Stability against breakup of charges (−1, −2, +1, +2) of masses (5, 3, 1.5, 1) in a plane

Four point charges move in a continuous plane, with H = Σ pᵢ²/2mᵢ + Σᵢ<ⱼ qᵢqⱼ/rᵢⱼ and ħ = 1. Particles 1 to 4 have charges −1, −2, +1, +2 and masses 5, 3, 1.5, 1. E is the bottom of the spectrum, at zero total momentum. Labels such as 13 name groups of particles. Is there a bound state, and by how much?

All bounds are rounded outwards (lower ones down, upper ones up), with T and the required −V rounded up. Percentages come from the printed numbers and, except the first trial function's, are rounded down.

By the HVZ theorem the continuum starts at the lowest breakup into two fragments. A trial energy proves binding only against lower bounds on those. A fragment with no attraction counts as 0, and a pair with attraction −g/r and ν = 1/mᵢ + 1/mⱼ has −2g²/ν. Triples are bounded below by a verified local energy (Barta) or by their pairs. Upper bounds come from Gaussians or from their own breakups. Rounded outwards:
13: g = 1, ν = 13/15, energy [−2.3077, −2.3076]
14: g = 2, ν = 1.2, energy [−6.6667, −6.6666]
23: g = 2, ν = 1, energy −8
24: g = 4, ν = 4/3, energy −24
123: [−8.0129, −8.0000], not shown to be below its pair 23
124: [−24.2391, −24.0685], at least 0.28% below its pair 24
134: [−6.6780, −6.6666], not shown to be below its pair 14
234: [−24.1063, −24.0220], at least 0.091% below its pair 24

The breakups are:
fragments | their charges | energy
13 + 24 | 0, 0 | [−26.3077, −26.3076]
124 + 3 | −1, +1 | [−24.2391, −24.0685]
234 + 1 | +1, −1 | [−24.1063, −24.0220]
14 + 23 | +1, −1 | [−14.6667, −14.6666]
123 + 4 | −2, +2 | [−8.0129, −8.0000]
134 + 2 | +2, −2 | [−6.6780, −6.6666]
12 + 34 | −3, +3 | 0
The lowest is 13 + 24.

A first trial function is exp(−Σ aᵢⱼrᵢⱼ²), with a₁₃ = 2.1, a₁₄ = 0.029, a₂₃ = 0.042, a₂₄ = 14 and the rest zero. Its kinetic energy is Σaν ≈ (2.1 × 13/15 + 0.029 × 1.2 + 0.042 × 1 + 14 × 4/3) ≈ 20.56. Each ⟨1/r⟩ is √(2π/Ω), where Ω is the pair's resistance in a network of conductances aᵢⱼ: Ω₁₂ = 14.26, Ω₁₃ = 0.4723, Ω₁₄ = 14.27, Ω₂₃ = 14.18, Ω₂₄ = 0.07134, Ω₃₄ = 14.19. The potential energy is 2 × 0.6638 − 3.647 − 2 × 0.6636 − 2 × 0.6657 − 4 × 9.385 + 2 × 0.6654 ≈ −41.19. The total, about −20.63, is 22% short of −26.3077.

Sums of such Gaussians, with every aᵢⱼ locally optimized as a random search adds terms, under a growing cap on their widths, give in ball arithmetic the upper bounds U. Margins are relative, and rounded down.
Gaussians | U | margin below −26.3077 | seconds
1 | −20.65 | −21.6% | 0.07
3 | −25.48 | −3.15% | 0.3
8 | −26.18 | −0.486% | 0.7
20 | −26.6292 | 1.22% | 1.4
60 | −26.8169 | 1.93% | 2.9
200 | −26.8382 | 2.01% | 12

U first passes −26.3077 with 20 Gaussians. The system is bound, by at least 0.530. A separate splitting of H into triples gives E ≥ −29.036, so the binding energy is at most 2.73.

In the last trial state (⟨1/r⟩ is rounded so as to raise the energy, and ⟨r⟩ is uncertified):
pairs | qᵢqⱼ | ⟨1/r⟩ | ⟨r⟩ | ⟨r⟩ of the pair alone
12 | +2 | 3.0667 | 0.523 | –
13 | −1 | 4.5699 | 0.419 | 0.433
14 | −2 | 3.8141 | 0.520 | 0.300
23 | −2 | 3.8782 | 0.554 | 0.250
24 | −4 | 11.449 | 0.178 | 0.167
34 | +2 | 2.9709 | 0.585 | –
Its potential energy is thus V ≤ −53.675, and its kinetic energy is found to be T ≤ 4.1683/m₁ + 18.625/m₂ + 3.6809/m₃ + 17.343/m₄. For other masses the same state, best dilated, gives E ≤ −V²/(4T). That proves binding if it's below each breakup whose fragments don't have opposite charges, since a 1/r tail binds any that do. For example:
change | T | E ≤ | those breakups ≥ | verdict
m₁ × 0.8 | 27.048 | −26.628 | −26.182 (13 + 24) | bound
m₁ × 1.25 | 26.673 | −27.003 | −26.420 (13 + 24) | bound
m₂ × 0.8 | 28.392 | −25.368 | −24.896 (13 + 24) | bound
m₂ × 1.25 | 25.598 | −28.137 | −27.571 (13 + 24) | bound
m₃ × 0.8 | 27.453 | −26.235 | −25.936 (13 + 24) | bound
m₃ × 1.25 | 26.349 | −27.335 | −26.728 (13 + 24) | bound
m₄ × 0.8 | 31.175 | −23.103 | −22.519 (13 + 24) | bound
m₄ × 1.25 | 23.371 | −30.818 | −30.543 (13 + 24) | bound
At the original masses it's enough that −V ≥ 53.145 > √(4 × 26.839 × 26.3077). The repulsions add up to at most 12.08 and can only raise thresholds, so they could all be 4.3% stronger.